Electrons at fillings 1/4, 2/5 and 3/5 of the n = 1 Landau level, in an inversion layer

Spin-polarized electrons on the infinite plane are confined to the n = 1 Landau level, with ν particles per flux quantum. Lengths are in magnetic lengths ℓ, and energies in e²/ℓ. The Coulomb law is averaged over a frozen Fang–Howard profile of density ∝ z² exp(−z/0.5). The pair potential v(r) has the transform v̂(k) = (2π/k)(8 + 4.5k + 0.75k²)/(8(1 + 0.5k)³). The level's form factor is F = 1 − (1/2)x, with x = k². We bound ε, the least interaction energy per particle less the uniform mean field, in this projected model.

Bounds are rounded outwards: lower ones and their terms down, and upper ones (the trial states' energies) up. Gaps and percentages come from the printed numbers.

The guiding centres Rⱼ have a structure factor s = ⟨|Σⱼ exp(ik·Rⱼ)|²⟩/N ≥ 0, averaged over angles and without the mean density's peak. Write x = k² and [f] = ∫s f exp(−x/2) dx. A particle has on average aₘ = 2ν − 2(−1)ᵐ + [Lₘ] ≥ 0 partners of relative angular momentum m, with Laguerre's Lₘ(x). The statistics make aₘ = 0 for even m. Pairs of holes can't be negative in number either, so aₘ ≥ 8 − 4/ν for odd m. With U = (1 − (1/2)x)² v̂/(4π), ε = ε₀ + [U]/2, where ε₀ = −½∫U exp(−x/2) dx = −0.28194, rounded down. Since s ≥ 0, any W ≤ U has [W] ≤ [U]. A certificate is a W whose moment the constraints bound from below. Interval arithmetic proves each inequality for all x > 0.

Those are the pair constraints. For three-fermion operators O, ⟨O†O + OO†⟩ ≥ 0 gives matrix conditions on the same unknowns. T2 is for a pair with odd m and a hole with angular momentum j about it, up to some m + j. Its diagonal is aₘ/4 + [ψ] ≥ 1, where ψ = 2(i!/(i + l)!) xˡ Lᵢ⁽ˡ⁾(x)² exp(−x/2), i = min(m, j) and l = |m − j|. T1 is for three particles, up to some total angular momentum, and starts with 3a₁ + a₃ ≥ 16 − 16/(3ν).

ν = 1/4. Use T2 for m = 1 and j = 2, with ψ = x(2 − x)² exp(−x/2).
W = 0.0237L₀ + 0.00395L₁ + 0.0192L₂ + 0.0024L₃ + 0.0158ψ = 0.04925 − 0.04955x + 0.0264x²/2 − 0.0024x³/6 + 0.0158ψ ≤ U

x | 0.5 | 1 | 1.9 | 4 | 7.3 | 11.8 | 15
U | 0.2317 | 0.0613 | 0.0004 | 0.0781 | 0.3205 | 0.7032 | 0.9876
W | 0.0416 | 0.0221 | 0.0001 | 0.0709 | 0.3196 | 0.6944 | 0.9482

So [W] = 0.0889 − 0.0985ν + 0.0024a₃ + 0.0158(a₁/4 + [ψ] − 1), and ε ≥ −0.28194 + 0.03213 = −0.24981.

ν = 2/5. Use T2 for m = 1 and j = 2, with ψ = x(2 − x)² exp(−x/2). The optimum with pair constraints alone violates it, with a₁/4 + [ψ] = 0.709.
W = 0.0247L₀ + 0.005275L₁ + 0.019L₂ + 0.0022L₃ + 0.0175ψ = 0.051175 − 0.049875x + 0.0256x²/2 − 0.0022x³/6 + 0.0175ψ ≤ U

x | 0.5 | 1 | 1.9 | 4 | 6.8 | 10 | 13.4
U | 0.2317 | 0.0613 | 0.0004 | 0.0781 | 0.2804 | 0.5467 | 0.8447
W | 0.0447 | 0.0243 | 0.0002 | 0.0709 | 0.2801 | 0.5412 | 0.8365

So [W] = 0.04981 + 0.0019a₃ + 0.0175(a₁/4 + [ψ] − 1) + 0.0003(3a₁ + a₃ − 8/3), and ε ≥ −0.28194 + 0.02490 = −0.25704.

ν = 3/5. Use T2 for m = 1 and j = 2, with ψ = x(2 − x)² exp(−x/2). The optimum with pair constraints alone violates it, with a₁/4 + [ψ] = 0.806.
W = 0.0247L₀ + 0.005275L₁ + 0.019L₂ + 0.0022L₃ + 0.0175ψ = 0.051175 − 0.049875x + 0.0256x²/2 − 0.0022x³/6 + 0.0175ψ ≤ U

x | 0.5 | 1 | 1.9 | 4 | 6.8 | 10 | 13.4
U | 0.2317 | 0.0613 | 0.0004 | 0.0781 | 0.2804 | 0.5467 | 0.8447
W | 0.0447 | 0.0243 | 0.0002 | 0.0709 | 0.2801 | 0.5412 | 0.8365

So [W] ≥ 0.03320 + 0.0019(a₃ − 4/3) + 0.0175(a₁/4 + [ψ] − 1) + 0.0003(3a₁ + a₃ − 64/9), and ε ≥ −0.28194 + 0.01660 = −0.26534.

Upper bounds come from Hartree–Fock states. Uniform occupation gives νε₀, and each density wave adds its direct energy less its exchange.

State | ν = 1/4 | ν = 2/5 | ν = 3/5
uniform occupation | −0.0704 | −0.1127 | −0.1691
stripes | −0.2058 (period 5.3) | −0.2275 (period 5.1) | −0.2456 (period 5.1)
triangular Wigner crystal | −0.2270 | −0.2321 | −0.2487 (of holes)
triangular crystal of 2-particle bubbles | −0.2074 | −0.2350 | −0.2506 (of holes)
triangular crystal of 3-particle bubbles | −0.1691 | −0.2236 | −0.2431 (of holes)

Optimized lower bounds follow, first from the pair constraints up to a given m, and last with one group of them left out.

Constraints | ν = 1/4 | ν = 2/5 | ν = 3/5 | Time
s ≥ 0 alone | −0.2820 | −0.2820 | −0.2820 | –
m ≤ 1 | −0.2820 | −0.2820 | −0.2820 | 0.06 s
m ≤ 3 | −0.2505 | −0.2593 | −0.2669 | 0.06 s
m ≤ 5 | −0.2475 | −0.2591 | −0.2667 | 0.07 s
m ≤ 7 | −0.2475 | −0.2588 | −0.2665 | 0.07 s
m ≤ 11 | −0.2472 | −0.2587 | −0.2665 | 0.09 s
m ≤ 15 | −0.2469 | −0.2587 | −0.2665 | 0.2 s
m ≤ 19 | −0.2468 | −0.2587 | −0.2665 | 0.2 s
pairs and T1 to 15 | −0.2468 | −0.2574 | −0.2656 | 0.3 s
pairs and T2 to 4 | −0.2468 | −0.2568 | −0.2652 | 0.2 s
pairs and T2 to 10 | −0.2457 | −0.2531 | −0.2627 | 0.6 s
pairs and T1 to 15 and T2 to 16 | −0.2427 | −0.2508 | −0.2612 | 1.4 s
m ≤ 19 without the statistics' zeros | −0.2472 | −0.2589 | −0.2666 | –
m ≤ 19 without aₘ ≥ 0 | −0.2559 | −0.2611 | −0.2665 | –
m ≤ 19 without hole pairs | – | – | −0.2680 | –

With gaps relative to the best trial state's gain over uniform occupation:
At ν = 1/4, −0.2427 ≤ ε ≤ −0.2270 (10%); T1 and T2 close 21% of the gap that pairs leave.
At ν = 2/5, −0.2508 ≤ ε ≤ −0.2350 (13%); T1 and T2 close 33% of the gap that pairs leave.
At ν = 3/5, −0.2612 ≤ ε ≤ −0.2506 (13%); T1 and T2 close 33% of the gap that pairs leave.

The first amplitudes at the relaxations' optima are uncertified, and 0 means under 0.0005.

m | 1 | 3 | 5 | 7
pseudopotential Vₘ | 0.362 | 0.281 | 0.220 | 0.187
ν = 1/4: aₘ with pair constraints | 0 | 0 | 0.60 | 5.27
with T1 and T2 | 0 | 0 | 2.34 | 0.94
in the best trial state | 0.06 | 0.54 | 1.42 | 1.78
ν = 2/5: aₘ with pair constraints | 0.65 | 0 | 5.04 | 1.99
with T1 and T2 | 0.93 | 0.47 | 2.90 | 1.70
in the best trial state | 1.14 | 0.86 | 1.67 | 2.07
ν = 3/5: aₘ with pair constraints | 1.77 | 1.33 | 4.69 | 2.66
with T1 and T2 | 1.95 | 1.65 | 3.26 | 2.46
in the best trial state | 2.09 | 1.91 | 2.45 | 2.71